Frustrating spins 1/2 on a 7-site fragment of the triangular lattice

All 7 sites have spin s = 1/2. H = Σ J Sᵢ·Sⱼ over 10 bonds:
J = 1 on 1–3, 2–3, 3–4, 3–6, 3–7, 4–5
J = x on 1–2, 2–4, 4–7, 6–7
As x rises from 0, bound the first point x* at which the ground state's total spin changes.

Bounds are rounded outwards (lower ones down, upper ones up), and the intercepts and slopes of the states' lines are rounded up. Percentages come from the printed bounds.

Write H = A + xB. For x ≤ 0, Lieb–Mattis applies to the sublattices {1,2,4,6,7} and {3,5}, of spins 5×1/2 = 5/2 and 2×1/2 = 1, so S = 3/2. Let E be the lowest energy with S = 3/2, and F that of the other 3 sectors. Certified diagonalization (<0.1 s) gives, at x = 0:
S | multiplets | energy ≥ | slope ⟨B⟩ ≤
1/2 | 14 | −1.855 | −0.376
3/2 | 14 | −2.342 | 0.752
5/2 | 6 | −1.526 | 0.997
7/2 | 1 | 1.499 | 1.001

Split B into solvable pieces, with S(…) summing spins:
  S₂·S(1,4) ≥ −(1/2)×(1 + 1) = −1; likewise S₇·S(4,6)
So B ≥ −2×1 = −2. By Weyl, F ≥ −1.855 − 2x while E's state at x = 0 gives E ≤ −2.341 + 0.752x, so x* ≥ 0.486/2.752 ≥ 0.176.

E and F are concave, so they lie above their chords and below their states' lines ⟨A⟩ + x⟨B⟩. The spin holds while one of E's lines is under F's chords, and has changed once one of F's lines is under E's chords. A coarse scan first finds the spin changed at x = 0.5, so start there.
x = 0.5: E ≥ −2.077 with line −2.17 + 0.189x, and F ≥ −2.15 (S = 1/2) with line −1.703 − 0.893x.
  −2.17 + 0.189x minus F's chord is −0.315 at 0 and 0.0745 at 0.5, so x* ≥ 0.5×0.315/0.3895 ≥ 0.404.
  −1.703 − 0.893x minus E's chord is 0.639 at 0 and −0.0725 at 0.5, so x* ≤ 0.5×0.639/0.7115 ≤ 0.450.
x = 0.43: E ≥ −2.094 with line −2.228 + 0.314x, and F ≥ −2.092 (S = 1/2) with line −1.756 − 0.778x.
  [0, 0.43] is safe: at worst, at 0.43, −2.0929 < −2.0920.
  −2.228 + 0.314x minus F's chord is −0.00098 at 0.43 and 0.079 at 0.5, so x* ≥ 0.43 + 0.07×0.00098/0.07998 ≥ 0.4308.
  −1.756 − 0.778x minus E's chord is 0.00346 at 0.43 and −0.068 at 0.5, so x* ≤ 0.43 + 0.07×0.00346/0.07146 ≤ 0.4334.
x = 0.435: E ≥ −2.0925 with line −2.2251 + 0.3052x, and F ≥ −2.0954 (S = 1/2) with line −1.7534 − 0.7859x.
  −2.2251 + 0.3052x minus F's chord is −0.001864 at 0.43 and 0.003062 at 0.435, so x* ≥ 0.43 + 0.005×0.001864/0.004926 ≥ 0.4318.
  −1.7534 − 0.7859x minus E's chord is 0.002663 at 0.43 and −0.0027665 at 0.435, so x* ≤ 0.43 + 0.005×0.002663/0.0054295 ≤ 0.4325.

So 0.4318 ≤ x* ≤ 0.4325. The width is 0.16% of the lower end, and Weyl's bound reached 41% of that end. To first order in x, S = 1/2 would cross at (−1.855 + 2.342)/(0.752 + 0.376) ≈ 0.432. Classical spins start to cant near 0.276. Further diagonalization finds a ground state with S = 1/2 at x = 0.434, 0.5, 1, 1.5, 2, 3, 5 and 10.